Ground-state bootstrap of a ring of quartic oscillators with one diagonal

On the whole of ℝ⁴, with ħ = 1, H = ½(p_x² + p_y² + p_z² + p_w²) + V and
  V = 0.5(x⁴ + y⁴ + z⁴ + w⁴) + 0.5[(x − w)⁴ + (x − y)⁴ + (x − z)⁴ + (y − z)⁴ + (z − w)⁴].
Bound the ground energy E₀ on both sides.

Bounds, including derived ones, are rounded outwards (lower ones down, upper ones up). Widths and growth factors come from the printed numbers, and keep two significant digits.

Expanded, V = 2x⁴ − 2x³y − 2x³z − 2x³w + 3x²y² + 3x²z² + 3x²w² − 2xy³ − 2xz³ − 2xw³ + 1.5y⁴ − 2y³z + 3y²z² − 2yz³ + 2z⁴ − 2z³w + 3z²w² − 2zw³ + 1.5w⁴. The ground state is invariant under (x, y, z, w) → (−x, −y, −z, −w), (y, w) → (w, y) and (x, z) → (z, x). The partial derivatives of V are
  V_x = 8x³ − 6x²y − 6x²z − 6x²w + 6xy² + 6xz² + 6xw² − 2y³ − 2z³ − 2w³
  V_y = −2x³ + 6x²y − 6xy² + 6y³ − 6y²z + 6yz² − 2z³
  V_z = −2x³ + 6x²z − 6xz² − 2y³ + 6y²z − 6yz² + 8z³ − 6z²w + 6zw² − 2w³
  V_w = −2x³ + 6x²w − 6xw² − 2z³ + 6z²w − 6zw² + 6w³
Stationarity, ⟨[H, O]⟩ = 0, gives
  O = xp_x: ⟨p_x²⟩ = 8⟨x⁴⟩ − 6⟨x³y⟩ − 6⟨x³z⟩ − 6⟨x³w⟩ + 6⟨x²y²⟩ + 6⟨x²z²⟩ + 6⟨x²w²⟩ − 2⟨xy³⟩ − 2⟨xz³⟩ − 2⟨xw³⟩
  O = yp_y: ⟨p_y²⟩ = −2⟨x³y⟩ + 6⟨x²y²⟩ − 6⟨xy³⟩ + 6⟨y⁴⟩ − 6⟨y³z⟩ + 6⟨y²z²⟩ − 2⟨yz³⟩
  O = xp_y − yp_x: −2⟨x⁴⟩ − 2⟨x³y⟩ + 6⟨x²yz⟩ + 6⟨x²yw⟩ − 6⟨xy²z⟩ − 6⟨xyw²⟩ − 2⟨xz³⟩ + 2⟨y⁴⟩ + 2⟨yz³⟩ + 2⟨yw³⟩ = 0
  O = xp_w − wp_x: −2⟨x⁴⟩ − 2⟨x³w⟩ + 6⟨x²yw⟩ + 6⟨x²zw⟩ − 6⟨xy²w⟩ − 2⟨xz³⟩ − 6⟨xzw²⟩ + 2⟨y³w⟩ + 2⟨z³w⟩ + 2⟨w⁴⟩ = 0
  O = yp_z − zp_y: −2⟨x³y⟩ + 2⟨x³z⟩ + 6⟨xy²z⟩ − 6⟨xyz²⟩ − 2⟨y⁴⟩ + 2⟨yz³⟩ − 6⟨yz²w⟩ + 6⟨yzw²⟩ − 2⟨yw³⟩ + 2⟨z⁴⟩ = 0
  O = zp_w − wp_z: −2⟨x³z⟩ + 2⟨x³w⟩ + 6⟨xz²w⟩ − 6⟨xzw²⟩ + 2⟨y³w⟩ − 6⟨y²zw⟩ + 6⟨yz²w⟩ − 2⟨z⁴⟩ − 2⟨z³w⟩ + 2⟨w⁴⟩ = 0
So E₀ = ⟨ε⟩, with ε = 6x⁴ − 6x³y − 6x³z − 6x³w + 9x²y² + 9x²z² + 9x²w² − 6xy³ − 6xz³ − 6xw³ + 4.5y⁴ − 6y³z + 9y²z² − 6yz³ + 6z⁴ − 6z³w + 9z²w² − 6zw³ + 4.5w⁴.

Every state has ⟨O†O⟩ ≥ 0, and the ground state also has ⟨O†[H, O]⟩ ≥ 0, as O cannot lower its energy. For O = ∂_x + W, with a polynomial W, these are ⟨P⟩ ≥ 0 and ⟨N⟩ ≥ 0, where
  P = xV_x + W² − W_x, N = ½V_xx − 2WV_x + 0.5|∇W|², and likewise in the other variables.

From below:
  O = ∂_x + 2.1x − 0.3y − 0.4z − 0.3w: P₁ = 8x⁴ − 6x³y − 6x³z − 6x³w + 6x²y² + 6x²z² + 6x²w² − 2xy³ − 2xz³ − 2xw³ + 4.41x² − 1.26xy − 1.68xz − 1.26xw + 0.09y² + 0.24yz + 0.18yw + 0.16z² + 0.24zw + 0.09w² − 2.1
  O = ∂_y − 0.3x + 1.8y − 0.3z − 0.1w: P₂ = −2x³y + 6x²y² − 6xy³ + 6y⁴ − 6y³z + 6y²z² − 2yz³ + 0.09x² − 1.08xy + 0.18xz + 0.06xw + 3.24y² − 1.08yz − 0.36yw + 0.09z² + 0.06zw + 0.01w² − 1.8
  O = ∂_z − 0.4x − 0.3y + 2.1z − 0.3w: P₃ = −2x³z + 6x²z² − 6xz³ − 2y³z + 6y²z² − 6yz³ + 8z⁴ − 6z³w + 6z²w² − 2zw³ + 0.16x² + 0.24xy − 1.68xz + 0.24xw + 0.09y² − 1.26yz + 0.18yw + 4.41z² − 1.26zw + 0.09w² − 2.1
  O = ∂_w − 0.3x − 0.1y − 0.3z + 1.8w: P₄ = −2x³w + 6x²w² − 6xw³ − 2z³w + 6z²w² − 6zw³ + 6w⁴ + 0.09x² + 0.06xy + 0.18xz − 1.08xw + 0.01y² + 0.06yz − 0.36yw + 0.09z² − 1.08zw + 3.24w² − 1.8
  ε − 0.5P₁ − 0.5P₂ − 0.5P₃ − 0.5P₄ = 2x⁴ − 2x³y − 2x³z − 2x³w + 3x²y² + 3x²z² + 3x²w² − 2xy³ − 2xz³ − 2xw³ + 1.5y⁴ − 2y³z + 3y²z² − 2yz³ + 2z⁴ − 2z³w + 3z²w² − 2zw³ + 1.5w⁴ − 2.375x² + 1.02xy + 1.5xz + 1.02xw − 1.715y² + 1.02yz + 0.18yw − 2.375z² + 1.02zw − 1.715w² + 3.9
This is 2.78 plus a sum of squares, whose exact Gram matrix has size 11.
Hence E₀ ≥ 2.78.

From above:
  O = ∂_x + 3.4x − 0.2y − 0.2z − 0.2w: N₅ = −54.4x⁴ + 44x³y + 44x³z + 44x³w − 43.2x²y² − 4.8x²yz − 4.8x²yw − 43.2x²z² − 4.8x²zw − 43.2x²w² + 16xy³ + 2.4xy²z + 2.4xy²w + 2.4xyz² + 2.4xyw² + 16xz³ + 2.4xz²w + 2.4xzw² + 16xw³ − 0.8y⁴ − 0.8y³z − 0.8y³w − 0.8yz³ − 0.8yw³ − 0.8z⁴ − 0.8z³w − 0.8zw³ − 0.8w⁴ + 12x² − 6xy − 6xz − 6xw + 3y² + 3z² + 3w² + 5.84
  O = ∂_y − 0.2x + 3y − 0.2z: N₆ = −0.8x⁴ + 14.4x³y − 0.8x³z − 38.4x²y² + 2.4x²yz + 38.4xy³ − 4.8xy²z + 2.4xyz² − 0.8xz³ − 36y⁴ + 38.4y³z − 38.4y²z² + 14.4yz³ − 0.8z⁴ + 3x² − 6xy + 9y² − 6yz + 3z² + 4.54
  O = ∂_z − 0.2x − 0.2y + 3.4z − 0.2w: N₇ = −0.8x⁴ − 0.8x³y + 16x³z − 0.8x³w + 2.4x²yz − 43.2x²z² + 2.4x²zw − 0.8xy³ + 2.4xy²z − 4.8xyz² + 44xz³ − 4.8xz²w + 2.4xzw² − 0.8xw³ − 0.8y⁴ + 16y³z − 0.8y³w − 43.2y²z² + 2.4y²zw + 44yz³ − 4.8yz²w + 2.4yzw² − 0.8yw³ − 54.4z⁴ + 44z³w − 43.2z²w² + 16zw³ − 0.8w⁴ + 3x² − 6xz + 3y² − 6yz + 12z² − 6zw + 3w² + 5.84
  O = ∂_w − 0.2x − 0.2z + 3w: N₈ = −0.8x⁴ − 0.8x³z + 14.4x³w + 2.4x²zw − 38.4x²w² − 0.8xz³ + 2.4xz²w − 4.8xzw² + 38.4xw³ − 0.8z⁴ + 14.4z³w − 38.4z²w² + 38.4zw³ − 36w⁴ + 3x² − 6xw + 3z² − 6zw + 9w² + 4.54
  −ε − 0.15N₅ − 0.18N₆ − 0.15N₇ − 0.18N₈ = 2.568x⁴ − 3.072x³y − 2.712x³z − 3.072x³w + 4.392x²y² − 0.072x²yz + 0.72x²yw + 3.96x²z² − 0.072x²zw + 4.392x²w² − 3.192xy³ + 0.144xy²z − 0.36xy²w − 0.072xyz² − 0.36xyw² − 2.712xz³ − 0.072xz²w + 0.144xzw² − 3.192xw³ + 2.22y⁴ − 3.192y³z + 0.24y³w + 4.392y²z² − 0.36y²zw − 3.072yz³ + 0.72yz²w − 0.36yzw² + 0.24yw³ + 2.568z⁴ − 3.072z³w + 4.392z²w² − 3.192zw³ + 2.22w⁴ − 3.33x² + 1.98xy + 1.8xz + 1.98xw − 2.52y² + 1.98yz − 3.33z² + 1.98zw − 2.52w² − 3.3864
This is −5.1 plus a sum of squares, whose exact Gram matrix has size 11.
Hence E₀ ≤ 5.1.

Give weight 1 to x, y, z and w and weight 2 to each momentum. Both conditions, for all O up to a total weight, and stationarity, for products of two such O, form a semidefinite program in the moments. Its least and greatest ⟨H⟩ bound E₀, and its duals are checked exactly. The width between the bounds is relative to the zero-point energy, E₀ − min V ≈ 3.62.

constraints | free moments | lower | upper | width | seconds
⟨V⟩ with position moments only | 19 | 0 | none | — | 0.07
weight 2, without ⟨O†[H, O]⟩ ≥ 0 | 18 | 2.89 | none | — | 0.08
weight 2 (19 operators) | 18 | 2.89 | 4.66 | 0.49 | 0.1
weight 3 (55 operators) | 56 | 3.6113 | 3.693 | 0.023 | 0.6
weight 4 (140 operators) | 138 | 3.616523 | 3.61746 | 2.6×10⁻⁴ | 5
weight 5 (316 operators) | 322 | 3.61655321 | 3.61655434 | 3.1×10⁻⁷ | 76

Trial states give E₀ ≤ 3.89 (Hartree product) and E₀ ≤ 3.61655363 (15 oscillator states a variable). The bootstrap's upper bound passes the first at weight 3.

With constraints left out at weight 3, each bound's distance from the opposite end of the best interval, [3.61655321, 3.61655363], grows by the factor in brackets:

restriction | lower | upper
momenta appear in no product | 3.599 (×3.3) | 4.51 (×12)
no O above weight 2 mixes variables | 3.42 (×37) | 3.97 (×4.6)
⟨O†O⟩ only without momenta | 1.39 (×420) | 4.54 (×12)
⟨O†O⟩ only to weight 2 | 2.89 (×140) | 4.66 (×14)
no O of weight 3 acts on y or w | 3.18 (×83) | 4.37 (×9.9)

The same constraints bound other means. The further columns are uncertified.

mean of | certified at weight 3 | a loose optimum at weight 2, without ⟨O†[H, O]⟩ ≥ 0 | Hartree product state
x² | [0.2262, 0.2348] | 0.2764 | 0.18
y² | [0.247, 0.259] | 0.31 | 0.21
xy | [0.0619, 0.0681] | 0.072 | 0 within 10⁻⁴
yw | [0.033, 0.045] | 0.043 | 0 within 10⁻⁴
x⁴ | [0.149, 0.161] | 0.1462 | 0.092
p_x² | [1.284, 1.316] | 1.05 | 1.39

The loose optimum has ⟨x⁴⟩/⟨x²⟩² = 1.91, while the true ratio is in [2.70, 3.15]. The covariance of x and y is in [0.0619, 0.0681], so they are correlated. The variance of y is at least 0.247, so the dipole sum rule makes its polarizability at least 4 × 0.247² ≥ 0.244.